Bottom of the lowest band, from local energies, in a face-centred orthorhombic lattice with space group F222

A particle in the infinite continuum has H = −∇² + V, where

V = 5 C₁ + 8 C₂
C₁ = cos x cos y cos z
C₂ = sin x sin y sin z

The coordinates are the phases bᵢ·r of the conventional cell's reciprocal basis, so ∇² = ∂x² + 0.75∂y² + 1.25∂z², with energies in units of ħ²b₁²/2m. Reciprocal vectors G = (h, j, l) have integer entries that are all even or all odd, and |G|² = h² + 0.75j² + 1.25l². Bound the least energy E₀, which is measured from V's mean.

Bounds are rounded outwards (lower ones down, upper ones up). Percentages come from the printed numbers.

Term by term V ≥ −(5×1 + 8×1) = −13, and subdividing the cell proves V ≥ v = −8.01. To improve on E₀ ≥ −8.01, write H = (∇ + ∇S)†·(∇ + ∇S) + ε, with S real and periodic. Here ε = V + ∇²S − |∇S|² is the local energy of exp(−S). The first term is nonnegative and annihilates exp(−S), so min ε ≤ E₀ ≤ max ε (Barta).

Build S from C₁ and C₂. Each symmetrized wave C below has −∇²C = tC, so its coefficient in ∇Cᵢ·∇Cⱼ is that in CᵢCⱼ times (tᵢ + tⱼ − t)/2.

wave | t | size at most
C₁ | 3 | 1
C₂ | 3 | 1
C₃ = cos 2y | 3 | 1
C₄ = cos 2x | 4 | 1
C₅ = cos 2z | 5 | 1
C₆ = cos 2x cos 2y | 7 | 1
C₇ = cos 2y cos 2z | 8 | 1
C₈ = cos 2x cos 2z | 9 | 1
C₉ = cos 2x cos 2y cos 2z | 12 | 1
C₁₀ = sin 2x sin 2y sin 2z | 12 | 1

C₁² = 1/8 + (1/8) C₃ + (1/8) C₄ + (1/8) C₅ + (1/8) C₆ + (1/8) C₇ + (1/8) C₈ + (1/8) C₉, so |∇C₁|² = 3/8 + (3/16) C₃ + (1/8) C₄ + (1/16) C₅ − (1/16) C₆ − (1/8) C₇ − (3/16) C₈ − (3/8) C₉
C₁C₂ = (1/8) C₁₀, so ∇C₁·∇C₂ = −(3/8) C₁₀
C₂² = 1/8 − (1/8) C₃ − (1/8) C₄ − (1/8) C₅ + (1/8) C₆ + (1/8) C₇ + (1/8) C₈ − (1/8) C₉, so |∇C₂|² = 3/8 − (3/16) C₃ − (1/8) C₄ − (1/16) C₅ − (1/16) C₆ − (1/8) C₇ − (3/16) C₈ + (3/8) C₉

For S = s₁C₁ + s₂C₂, ε has mean −0.375 s₁² − 0.375 s₂², and its terms include C₁ times 5 − 3 s₁ and C₂ times 8 − 3 s₂.

The coefficients 5/3 and 8/3 would make ∇²S cancel V. Tuned for a term-by-term estimate, S = 1.3 C₁ + 1.3 C₂ gives
ε = −1.2675 + 1.1 C₁ + 4.1 C₂ + 0.21125 C₆ + 0.4225 C₇ + 0.63375 C₈ + 1.2675 C₁₀.
The waves add up to at most 7.735 in size, so E₀ ≥ −9.01, which is no better than v.

Tuned for the true minimum, S = 0.54 C₁ + 1.5 C₂ gives
ε = −0.9531 + 3.38 C₁ + 3.5 C₂ + 0.3672 C₃ + 0.2448 C₄ + 0.1224 C₅ + 0.15885 C₆ + 0.3177 C₇ + 0.47655 C₈ − 0.7344 C₉ + 0.6075 C₁₀.
Subdivision proves −3.91 ≤ ε ≤ 3.6 everywhere.

Since min ε is concave in S, it can be maximized numerically, and then proved by subdivision. The listed waves join S in order of their terms' sizes in the last ε above. The shortfall is measured from the upper end of −2.8193 ≤ E₀ ≤ −2.8192, which Ritz's method and a Schur complement give in 635 fully symmetric functions (the ground state is positive, so it has that symmetry).

waves in S | rounded coefficients of C₁, C₂ | E₀ ≥ | relative shortfall | time
C₁ and C₂ | 0.55, 1.5 | −3.90 | 38% | 60 ms
+ C₉, C₁₀ | 0.63, 1.9 | −3.43 | 22% | 0.2 s
+ C₃, C₇, C₈ | 0.66, 1.9 | −3.19 | 13% | 1.6 s
+ C₄, C₅, C₆ | 0.68, 1.9 | −3.08 | 9.3% | 0.8 s
+ 10 more from the previous row's ε | 0.76, 2.1 | −2.93 | 3.9% | 0.5 s
+ 20 more from the previous row's ε | 0.88, 2.3 | −2.867 | 1.7% | 1.3 s

Add one wave to C₁ and C₂ and optimize again, for six of the eight others. C₃ with a rounded coefficient of 0.090 gives E₀ ≥ −3.64 (removing 24% of the shortfall), C₄ with 0.034 gives −3.77 (12%), C₇ with 0.023 gives −3.76 (13%), C₈ with 0.051 gives −3.61 (27%) and C₉ with −0.087 gives −3.43 (43%). C₁₀ removes little or nothing.

Second-order perturbation theory gives −5²×(1/8)/3 − 8²×(1/8)/3 ≈ −3.708, which is provably too low, by about 32% of |E₀|.